Sums of squares for a spin-½ chain with XX, XZ and ZZ terms

Each site n ∈ ℤ has a spin ½, with Pauli matrices Xₙ, Yₙ, Zₙ, and

H = Σₙ [−XₙXₙ₊₁ + 0.5 XₙZₙ₊₁ − 0.25 ZₙZₙ₊₁].

Bound the ground-state energy per site, e, by writing H as a constant plus squares.

Bounds are rounded outwards (lower ones down, upper ones up), but values after ≈ are rounded to the nearest. Gaps come from the printed numbers.

Term by term, e ≥ −1.75. Anticommuting terms do better, with a term shared among its translates where that helps: (0.25X₁Z₂ − 0.25Z₁Z₂ − X₂X₃ + 0.25X₂Z₃)² = 1.1875, so e ≥ −√1.1875 ≥ −1.090.

A square A†A has a nonnegative mean, and a Pauli string's lies in [−1, 1]. Write ≃ for equality once summed over translates.
A = 9 + 2X₁Z₂ − 2Z₁Z₂ − 8X₂X₃ + 2X₂Z₃ has A†A = 157 + 36X₁Z₂ − 36Z₁Z₂ − 144X₂X₃ + 36X₂Z₃ ≃ 157 − 144X₁X₂ + 72X₁Z₂ − 36Z₁Z₂.
The summand of H is then ≃ (1/144) A†A − 157/144, so e ≥ −157/144 ≈ −1.0903. That does no better than the anticommuting sets.

Matrix-product states of bond dimension χ give e ≤ −1.082755 (χ = 2) and −1.082766 (χ = 4 to 32). The best product state found has −1.075694, which puts the correlation energy at about 0.007072. Gaps to −1.082766 below are fractions of that.

A semidefinite program finds the best squares built from all strings, of limited length, in a window of sites, with leftover terms of H bounded by their size:

most factors | most sites spanned | window | strings | e ≥ | gap | time
1 | 1 | 4 | 13 | −1.347 | 37× | 0.02 s
1 | 1 | 12 | 37 | −1.347 | 37× | 0.04 s
2 | 2 | 4 | 40 | −1.0898 | 99.5% | 0.04 s
2 | 2 | 10 | 112 | −1.0860 | 46% | 0.2 s
2 | 3 | 6 | 100 | −1.0854 | 37% | 0.1 s
3 | 3 | 4 | 112 | −1.0898 | 99.5% | 0.09 s
3 | 3 | 6 | 208 | −1.08334 | 8.1% | 0.8 s
2 | 3 | 10 | 184 | −1.0849 | 30% | 1 s
3 | 3 | 8 | 304 | −1.082842 | 1.1% | 4 s
3 | 4 | 6 | 397 | −1.08334 | 8.1% | 2 s

So −1.082842 ≤ e ≤ −1.082766. The lower bound comes from the row (3, 3, 8), by a separate certificate that is not printed.

uncertified mean | best row's optimum | trial state
XₙXₙ₊₁ | 0.917 | 0.917
XₙZₙ₊₁ | −0.253 | −0.253
ZₙZₙ₊₁ | 0.159 | 0.158